The saturation field of a Heisenberg magnet on a graph of six sites and eleven bonds

Site i has spin sᵢ and spin vector Sᵢ (ħ = 1). When −BΣᵢ Sᵢᶻ is added, the fully polarized state is a ground state exactly when B ≥ B*. Enclose B* for
  (a) H = S₁·S₂ + S₁·S₃ + S₁·S₄ + S₂·S₄ + S₂·S₅ + S₃·S₄ + S₃·S₅ + S₃·S₆ + S₄·S₅ + S₄·S₆ + S₅·S₆, with all spins 1/2
  (b) H = 2S₁·S₂ + S₁·S₃ + 2S₁·S₄ + 2S₂·S₄ + S₂·S₅ + S₃·S₄ + 2S₃·S₅ + S₃·S₆ + S₄·S₅ + 2S₄·S₆ + S₅·S₆, with all spins 1
  (c) H = S₁·S₂ + S₁·S₃ + S₁·S₄ + S₂·S₄ + S₂·S₅ + S₃·S₄ + S₃·S₅ + S₃·S₆ + S₄·S₅ + S₄·S₆ + S₅·S₆, with all spins 3/2
  (d) H = S₁·S₂ + S₁·S₃ + S₁·S₄ + S₂·S₄ + S₂·S₅ + S₃·S₄ + S₃·S₅ + S₃·S₆ + S₄·S₅ + S₄·S₆ + S₅·S₆, with all spins 1

Bounds are rounded outwards (lower ones down, upper ones up). Percentages come from the rounded numbers as printed.

(a) Put nᵢ = sᵢ − Sᵢᶻ ≥ 0 and let J be the couplings. Counted from the polarized state, the energy is Σ Jnᵢnⱼ + Σ (B − Σⱼ Jsⱼ)nᵢ plus the transverse exchange. With |A|² = A†A, that exchange is the cross part of W/2, where
  W = (1/3)|3S₁⁺ + S₂⁺ + S₃⁺ + S₄⁺|² + (1/3)|S₃⁺ + S₄⁺ + S₅⁺ + 3S₆⁺|² + (1/3)|2S₂⁺ + S₃⁺ + S₄⁺ + 2S₅⁺|² + |−S₂⁺ + S₃⁺|² + (1/3)|S₂⁺ − S₅⁺|².
The rest of W is Σ κᵢSᵢ⁻Sᵢ⁺, and Sᵢ⁻Sᵢ⁺ = nᵢ(2sᵢ + 1 − nᵢ) ≤ 2sᵢnᵢ. Both W and Σ Jnᵢnⱼ are nonnegative and can be dropped. So no number of flips lowers the energy once B ≥ Σⱼ Jsⱼ + κᵢsᵢ at every site:
site | Σⱼ Jsⱼ | κᵢ | field
1 | 3/2 | 3 | 3
2 | 3/2 | 1/3 + 4/3 + 1 + 1/3 = 3 | 3
3 | 2 | 1/3 + 1/3 + 1/3 + 1 = 2 | 3
4 | 5/2 | 1/3 + 1/3 + 1/3 = 1 | 3
5 | 2 | 1/3 + 4/3 + 1/3 = 2 | 3
6 | 3/2 | 3 | 3
So B* ≤ 3.

One magnon, made by Σ uᵢSᵢ⁻, lowers the energy if B < Σ Jsᵢsⱼ(uᵢ − uⱼ)²/Σ sᵢuᵢ². With u = (−1, −1, −1, 5, −1, −1),
  B* ≥ [(5/4)·6²]/[(5/2)·1² + (1/2)·5²] = 3. The bounds meet, so B* = 3.

(b) Now
  W = (1/5)|5S₁⁺ + 2S₂⁺ + S₃⁺ + 2S₄⁺|² + (1/6)|S₃⁺ + 2S₄⁺ + S₅⁺ + 6S₆⁺|² + (1/30)|9S₂⁺ + 2S₃⁺ + 4S₄⁺ + 5S₅⁺|² + (1/6)|3S₂⁺ − 2S₃⁺ − S₅⁺|² + (1/138)|23S₃⁺ + 7S₅⁺|² + (80/23)|S₅⁺|².
It is enough that B reach these fields:
site | Σⱼ Jsⱼ | κᵢ | field
1 | 5 | 5 | 10
2 | 5 | 4/5 + 27/10 + 3/2 = 5 | 10
3 | 5 | 1/5 + 1/6 + 2/15 + 2/3 + 23/6 = 5 | 10
4 | 8 | 4/5 + 2/3 + 8/15 = 2 | 10
5 | 5 | 1/6 + 5/6 + 1/6 + 49/138 + 80/23 = 5 | 10
6 | 4 | 6 | 10
So B* ≤ 10.

With u = (−1, −1, 0, 3, 0, −1),
  B* ≥ [4·1² + 6·4² + 2·3²]/[3·1² + 3²] = 59/6 ≥ 9.8333.

Hence 9.8333 ≤ B* ≤ 10, a gap of 1.7% of the lower bound. Numerically (uncertified) B* ≈ 9.8845, so the upper bound has 69% of the slack.

(c) Now
  W = (1/3)|3S₁⁺ + S₂⁺ + S₃⁺ + S₄⁺|² + (1/3)|S₃⁺ + S₄⁺ + S₅⁺ + 3S₆⁺|² + (1/3)|2S₂⁺ + S₃⁺ + S₄⁺ + 2S₅⁺|² + |−S₂⁺ + S₃⁺|² + (1/3)|S₂⁺ − S₅⁺|².
It is enough that B reach these fields:
site | Σⱼ Jsⱼ | κᵢ | field
1 | 9/2 | 3 | 9
2 | 9/2 | 1/3 + 4/3 + 1 + 1/3 = 3 | 9
3 | 6 | 1/3 + 1/3 + 1/3 + 1 = 2 | 9
4 | 15/2 | 1/3 + 1/3 + 1/3 = 1 | 9
5 | 6 | 1/3 + 4/3 + 1/3 = 2 | 9
6 | 9/2 | 3 | 9
So B* ≤ 9.

With u = (−1, −1, −1, 5, −1, −1),
  B* ≥ [(45/4)·6²]/[(15/2)·1² + (3/2)·5²] = 9. The bounds meet, so B* = 9.

(d) Now
  W = (1/3)|3S₁⁺ + S₂⁺ + S₃⁺ + S₄⁺|² + (1/3)|S₃⁺ + S₄⁺ + S₅⁺ + 3S₆⁺|² + (1/3)|2S₂⁺ + S₃⁺ + S₄⁺ + 2S₅⁺|² + |−S₂⁺ + S₃⁺|² + (1/3)|S₂⁺ − S₅⁺|².
It is enough that B reach these fields:
site | Σⱼ Jsⱼ | κᵢ | field
1 | 3 | 3 | 6
2 | 3 | 1/3 + 4/3 + 1 + 1/3 = 3 | 6
3 | 4 | 1/3 + 1/3 + 1/3 + 1 = 2 | 6
4 | 5 | 1/3 + 1/3 + 1/3 = 1 | 6
5 | 4 | 1/3 + 4/3 + 1/3 = 2 | 6
6 | 3 | 3 | 6
So B* ≤ 6.

With u = (−1, −1, −1, 5, −1, −1),
  B* ≥ [5·6²]/[5·1² + 5²] = 6. The bounds meet, so B* = 6.